Counting the levels of CH⁶⁺ under −0.78125 at R = 8

An electron in ℝ³ has H = −½Δ − 6/r_A − 1/r_B in atomic units, with A and B fixed 8 apart. How many states, not counting spin, lie below E = −0.78125?

Intervals for energies are rounded outwards (lower ends down, upper ends up). The percentage comes from the printed numbers.

The united atom, of charge 7, has n < 28/5 there, or 1 + 4 + 9 + 16 + 25 = 55 states. The classical phase space holds 49.3. None of this is a proof.

With ξ = (r_A+r_B)/8, η = (r_B−r_A)/8 and axial angular momentum ±m, 2r_Ar_B(H + 0.78125) splits into
X = −∂(ξ²−1)∂ + m²/(ξ²−1) + 25(ξ²−1) − 56ξ and Y = −∂(1−η²)∂ + m²/(1−η²) + 25(1−η²) − 40η.
Its positive prefactor keeps the number of negative directions, so each pair of eigenvalues with αᵢ + βⱼ < 0 is one level under −0.78125, whose united-atom name has l = j+m and n = i+l+1. On Laguerre and Legendre series X and Y are diagonal plus squares. Dropping all squares gives αᵢ ≥ 10(2i+m+1) − m²/4 − 81.76 and βⱼ ≥ l(l+1) − 40. Keeping the squares among the first N and L coefficients raises these floors, and setting the other coefficients to zero gives ceilings. That brackets the number of levels at each m:
N | L | m=0 | m=1 | m=2 | m=3 | m=4 | m≥5 | states | time
0 | 0 | 0–45 | 0–35 | 0–26 | 0–17 | 0–10 | 0–7 | 0–235 | 1 ms
2 | 3 | 5–37 | 4–28 | 3–17 | 1–10 | 1–3 | 0–1 | 23–155 | 20 ms
3 | 5 | 10–31 | 6–19 | 5–10 | 3–4 | 1 | 0 | 40–99 | 20 ms
4 | 7 | 14–22 | 10–11 | 6 | 3 | 1 | 0 | 54–64 | 20 ms
5 | 9 | 16–17 | 10–11 | 6 | 3 | 1 | 0 | 56–59 | 30 ms
6 | 12 | 16 | 10 | 6 | 3 | 1 | 0 | 56 | 30 ms

Here are the eigenvalues, each certified to a unit in its last place, and the last β with which each α has a negative sum. All of them grow with m, so the first empty m ends the list.
m = 0: α = −52.3, −39.1, −20.9, 1.0, 25.9, 53.5, …; β = −27.4, −3.4, 17.2, 33.6, 42.2, 48.6, 59.0, …. −52.3 pairs up to 48.6 (1sσ to 6hσ); −39.1 pairs up to 33.6 (2sσ to 5fσ); −20.9 pairs up to 17.2 (3sσ to 5dσ); 1.0 pairs up to −3.4 (4sσ, 5pσ); 25.9 pairs up to −27.4 (5sσ).
m = 1: α = −47.4, −31.1, −10.9, 12.6, 39.0, …; β = −14.5, 7.9, 26.7, 40.4, 49.0, …. −47.4 pairs up to 40.4 (2pπ to 5gπ); −31.1 pairs up to 26.7 (3pπ to 5fπ); −10.9 pairs up to 7.9 (4pπ, 5dπ); 12.6 pairs up to −14.5 (5pπ).
m = 2: α = −41.8, −23.1, −1.0, 24.1, …; β = −1.4, 19.4, 36.4, 48.7, …. −41.8 pairs up to 36.4 (3dδ to 5gδ); −23.1 pairs up to 19.4 (4dδ, 5fδ); −1.0 pairs up to −1.4 (5dδ).
m = 3: α = −35.9, −15.0, 8.8, …; β = 12.0, 31.4, 47.0, …. −35.9 pairs up to 31.4 (4fφ, 5gφ); −15.0 pairs up to 12.0 (5fφ).
m = 4: α = −29.6, −6.9, …; β = 25.9, 44.1, …. −29.6 pairs up to 25.9 (5gγ).
m = 5: α = −23.1, …; β = 40.4, …. No sum is negative.
That makes exactly 16 + 2×(10 + 6 + 3 + 1) = 56 states.

Compared with the united atom, 6hσ has sunk below −0.78125. As 56 > 55, merging the nuclei, which does bound the ground state from below, fails for excited ones. The last level in is 5sσ, in [−0.798, −0.797], and the first out is 6hπ, in [−0.745, −0.744]. Phase space was 12% too low.

At R = 4, X's last terms become 6.25(ξ²−1) − 28ξ, and Y's 6.25(1−η²) − 20η.
m = 0: α = −32.93, −25.74, −16.88, −4.79, 9.83, 26.62, …; β = −12.64, 1.14, 12.11, 19.39, 25.66, 34.77, …. −32.93 pairs up to 25.66 (1sσ to 5gσ); −25.74 pairs up to 25.66 (2sσ to 6gσ); −16.88 pairs up to 12.11 (3sσ to 5dσ); −4.79 pairs up to 1.14 (4sσ, 5pσ); 9.83 pairs up to −12.64 (5sσ).
m = 1: α = −32.3, −22.9, −11.8, 1.7, 17.5, …; β = −5.0, 7.6, 17.4, 25.4, 34.7, …. −32.3 pairs up to 25.4 (2pπ to 5gπ); −22.9 pairs up to 17.4 (3pπ to 5fπ); −11.8 pairs up to 7.6 (4pπ, 5dπ); 1.7 pairs up to −5.0 (5pπ).
m = 2: α = −30.9, −19.7, −6.9, 8.0, …; β = 3.2, 14.8, 24.6, 34.6, …. −30.9 pairs up to 24.6 (3dδ to 5gδ); −19.7 pairs up to 14.8 (4dδ, 5fδ); −6.9 pairs up to 3.2 (5dδ).
m = 3: α = −29.2, −16.4, −2.1, …; β = 12.0, 23.4, 34.3, …. −29.2 pairs up to 23.4 (4fφ, 5gφ); −16.4 pairs up to 12.0 (5fφ).
m = 4: α = −27.1, −13.0, …; β = 21.8, 33.8, …. −27.1 pairs up to 21.8 (5gγ).
m = 5: α = −24.8, …; β = 33.0, …. No sum is negative.
That makes exactly 16 + 2×(10 + 6 + 3 + 1) = 56 states. From R = 8, the list gains 6gσ but loses 6hσ.

At R = 16, X's last terms become 100(ξ²−1) − 112ξ, and Y's 100(1−η²) − 80η.
m = 0: α = −97.25, −64.55, −27.08, 14.37, 59.33, …; β = −57.20, −13.19, 27.15, 63.25, 93.94, 94.13, 114.43, …. −97.25 pairs up to 94.13 (1sσ to 6hσ); −64.55 pairs up to 63.25 (2sσ to 5fσ); −27.08 pairs up to −13.19 (3sσ, 4pσ); 14.37 pairs up to −57.20 (4sσ).
m = 1: α = −82.1, −46.9, −7.3, 35.9, …; β = −34.3, 8.0, 46.3, 80.0, 106.6, …. −82.1 pairs up to 80.0 (2pπ to 5gπ); −46.9 pairs up to 46.3 (3pπ to 5fπ); −7.3 pairs up to −34.3 (4pπ).
m = 2: α = −66.77, −29.15, 12.40, …; β = −11.22, 29.22, 65.48, 96.52, …. −66.77 pairs up to 65.48 (3dδ to 5gδ); −29.15 pairs up to −11.22 (4dδ).
m = 3: α = −51.1, −11.4, …; β = 12.0, 50.6, 84.6, …. −51.1 pairs up to 50.6 (4fφ, 5gφ).
m = 4: α = −35.33, …; β = 35.41, …. No sum is negative.
That makes exactly 13 + 2×(8 + 4 + 2) = 41 states. From R = 8, the list loses 5gγ, 5fφ, 5fδ, 5dδ, 5dπ, 5dσ, 5pπ, 5pσ and 5sσ.